⁴⁸Cr in Elliott's model with Majorana exchange and pairing: Casimir bounds

⁴⁸Cr is modelled as four protons and four neutrons in the pf shell, a finite basis of ten oscillator orbitals, outside ⁴⁰Ca. In MeV,
H = −0.01 Q·Q − M − 0.4 P,
where Q = Σ √(16π/5) r²Y₂ is Elliott's quadrupole operator within the shell (oscillator length 1), M sums the exchange of positions over all pairs, and P is isovector pairing, which has the eigenvalue 10 on one fully coherent L = S = 0 pair. Bound the ground-state energy E.

After allowing for any numerical error, bounds are rounded outwards (lower ones down, upper ones up). Gaps come from the printed numbers.

E is at least the sum of the terms' separate minima, which group theory bounds. Q·Q = 4C − 3L(L + 1) ≤ 4C, with the SU(3) Casimir C = λ² + μ² + λμ + 3λ + 3μ. The orbital symmetry is a Young diagram of 8 boxes, with at most four columns (for the four spin–isospin states). Its greatest C comes from giving its rows to orbitals (n_z, n_x, n_y) in an extreme order, with λ = Σ(n_z − n_x) and μ = Σ(n_x − n_y). For [4 4],
4·(3,0,0) + 4·(2,1,0) = (20, 4, 0), so (λ, μ) = (16, 4) and C = 396.
M is fixed by the diagram, as pairs in a row minus pairs in a column: 12 − 4 = 8.
The best eight of the 15 diagrams are:
diagram | quanta | (λ, μ) | C | M | −0.04 C − M
[4 4] | (20, 4, 0) | (16, 4) | 396 | 8 | −23.84
[4 3 1] | 4·(3,0,0) + 3·(2,1,0) + (2,0,1) = (20, 3, 1) | (17, 2) | 384 | 4 | −19.36
[4 2 2] | 4·(3,0,0) + 2·(2,1,0) + 2·(2,0,1) = (20, 2, 2) | (18, 0) | 378 | 2 | −17.12
[4 2 1 1] | 4·(3,0,0) + 2·(2,1,0) + (2,0,1) + (1,2,0) = (19, 4, 1) | (15, 3) | 333 | 0 | −13.32
[3 3 2] | 3·(3,0,0) + 3·(2,1,0) + 2·(2,0,1) = (19, 3, 2) | (16, 1) | 324 | 0 | −12.96
[3 3 1 1] | 3·(3,0,0) + 3·(2,1,0) + (2,0,1) + (1,2,0) = (18, 5, 1) | (13, 4) | 288 | −2 | −9.52
[4 1 1 1 1] | 4·(3,0,0) + (2,1,0) + (2,0,1) + (1,2,0) + (1,1,1) = (18, 4, 2) | (14, 2) | 276 | −4 | −7.04
[3 2 2 1] | 3·(3,0,0) + 2·(2,1,0) + 2·(2,0,1) + (1,2,0) = (18, 4, 2) | (14, 2) | 276 | −4 | −7.04

The SO(5) quasi-spin Casimir gives P = (8 − v)(38 − v)/8 + [t(t + 1) − T(T + 1)]/2, when v nucleons of isospin t are unpaired. For T ≥ 0, its greatest values are 38 at (v, t, T) = (0, 0, 0), 35 at (0, 0, 2), 28 at (0, 0, 4), 28 at (2, 1, 0) and 27 at (2, 1, 1). Together, E ≥ −23.84 − 0.4·38 = −39.04 MeV.

The density-matrix conditions DQG (⟨O†O⟩ ≥ 0 for O quadratic in the nucleon operators) and T1, T2 (⟨O†O + OO†⟩ ≥ 0 for cubic O) treat the terms together. The caps Q·Q ≤ 1584, M ≤ 8 and P ≤ 38 can be added to them. Gaps to the best upper bound are shares of the quadrupole energy's cap, 15.84 MeV, and the relaxations' means are uncertified.
method | bound | gap | ⟨Q·Q⟩ | ⟨M⟩ | ⟨P⟩ | time
separate minima | ≥ −39.04 | 88% | – | – | – | –
DQG | ≥ −40.38 | 97% | 1751.09 | 7.98 | 37.19 | 0.2 s
DQG, caps | ≥ −39.04 | 88% | 1584.00 | 8.00 | 38.00 | 0.2 s
DQG, T1, T2 | ≥ −33.58 | 54% | 1548.73 | 7.05 | 27.59 | 25 s
DQG, T1, T2, caps | ≥ −33.58 | 54% | 1548.73 | 7.05 | 27.59 | 27 s
Hartree–Fock | ≤ −25.08 | – | 1468.15 | 8.00 | 6.00 | 0.1 s

The DQG optimum exceeds Q·Q's cap by 167.09. Adding one cap alone raises its bound to −39.05 for Q·Q, and the others change nothing to these digits. With T1 and T2, the caps add nothing to these digits. In the best trial state, the terms fall short of their caps by 0.01·(1584 − 1468.15) ≈ 1.16 MeV (Q·Q), 1·(8 − 8.00) ≈ 0 MeV (M) and 0.4·(38 − 6.00) ≈ 12.80 MeV (P). In all, −33.58 ≤ E ≤ −25.08 MeV, with the lower bound from the row for DQG, T1 and T2, whose own certificate isn't printed.